Certified correlations of a spin-½ Heisenberg strip with four sites, one triangle and one square per cell

Each cell n ∈ ℤ has spins aₙ, bₙ, cₙ and dₙ of length ½ (ħ = 1), and

H = Σₙ [aₙ·bₙ + bₙ·cₙ + aₙ·cₙ + cₙ·dₙ + dₙ·aₙ₊₁ + dₙ·dₙ₊₁].

Bound the mean of O = cₙ·aₙ₊₁, averaged over n, in every ground state, and then other correlations.

Bounds are rounded outwards (lower ones down, upper ones up). Widths come from the printed bounds.

The spectrum of O runs from −0.75 to 0.25. A matrix-product state of bond dimension χ = 48 has energy at most U = −1.7366 per cell. A ground state of H is a trial state for H + tΣₙO, so if that operator's energy is at least L(t), then t⟨O⟩ ≥ L(t) − U.

For t = 0.5, that operator is the sum of the translates of

K = a₂·b₂ + b₂·c₂ + a₂·c₂ + 0.4 c₁·d₁ + 0.6 c₂·d₂ + 0.6 d₁·a₂ + 0.4 d₂·a₃ + d₁·d₂ + 0.25 c₁·a₂ + 0.25 c₂·a₃.

The sectors of K begin at −1.8061 for total spin ½, −1.727 for 3/2, −0.455 for 5/2 and 1.625 for 7/2. So ⟨O⟩ ≥ (−1.807 + 1.7366)/0.5 ≥ −0.141.

Averaged over translations, any state's density matrix on the consecutive sites c₁, d₁, a₂, b₂, c₂, d₂, a₃, b₃, c₃, d₃, a₄ (written c₁…a₄) has equal marginals on its first and last seven spins. Minimizing the energy over all such matrices, at round values of t picked with hindsight from the optimization below, gives:

t | L(t) | ⟨O⟩
−5 | −2.960 | ≤ 0.245
−2 | −2.226 | ≤ 0.245
−1 | −1.987 | ≤ 0.251
0.2 | −1.7199 | ≥ 0.083
0.5 | −1.679 | ≥ 0.115
1 | −1.796 | ≥ −0.060

With t optimized for each side, and shown rounded, the interval closes as follows. Each row rests on separate certificates, which are not printed. At infinite t, H drops out, which leaves a bound on O alone, such as an end of its spectrum. Widths are fractions of the operator's spectral range.

best cluster tried of each length, by L(0) | L(0) | best t (lower, upper) | ⟨O⟩ | width | time
c₁…d₂ | −1.914 | 0.4256, −∞ | −0.236 to 0.25 | 49% | 0.06 s
c₁…a₃ | −1.880 | 0.495, −∞ | −0.139 to 0.25 | 39% | 0.06 s
a₁…d₂ | −1.875 | 0.513, −∞ | −0.145 to 0.25 | 40% | 0.1 s
d₁…d₃ | −1.777 | 0.489, −17 | 0.078 to 0.25 | 17% | 0.2 s
c₁…d₃ | −1.770 | 0.507, −6.0 | 0.093 to 0.248 | 16% | 0.6 s
c₁…a₄ | −1.759 | 0.43, −2.85 | 0.117 to 0.244 | 13% | 2 s

Without any U, c₁…a₄ allows −0.75 to 0.25; with U = −1.092 (χ = 1), −0.632 to 0.25; with U = −1.587 (χ = 2), −0.132 to 0.25; with U = −1.689 (χ = 4), 0.028 to 0.25.

The same method bounds other means. The last two columns, from the density matrix that gives L(0) and from the trial state, are uncertified.

operator | spectral range | proved on c₁…a₄ | width | at L(0) | trial state
aₙ·bₙ | 1 | −0.714 to 0.218 | 93% | −0.281 | 0.080
bₙ·cₙ | 1 | −0.714 to 0.218 | 93% | −0.281 | −0.638
aₙ·cₙ | 1 | −0.442 to −0.004 | 44% | −0.142 | −0.143
cₙ·dₙ | 1 | −0.635 to −0.151 | 48% | −0.399 | −0.268
dₙ·aₙ₊₁ | 1 | −0.635 to −0.151 | 48% | −0.399 | −0.561
dₙ·dₙ₊₁ | 1 | −0.361 to −0.139 | 22% | −0.257 | −0.207
bₙ·dₙ | 1 | −0.226 to 0.230 | 46% | 0.052 | 0.189
cₙ·aₙ₊₁ | 1 | 0.117 to 0.244 | 13% | 0.212 | 0.202
dₙ·bₙ₊₁ | 1 | −0.226 to 0.230 | 46% | 0.052 | −0.069

The signs of ⟨aₙ·bₙ⟩, ⟨bₙ·cₙ⟩, ⟨bₙ·dₙ⟩ and ⟨dₙ·bₙ₊₁⟩ stay open.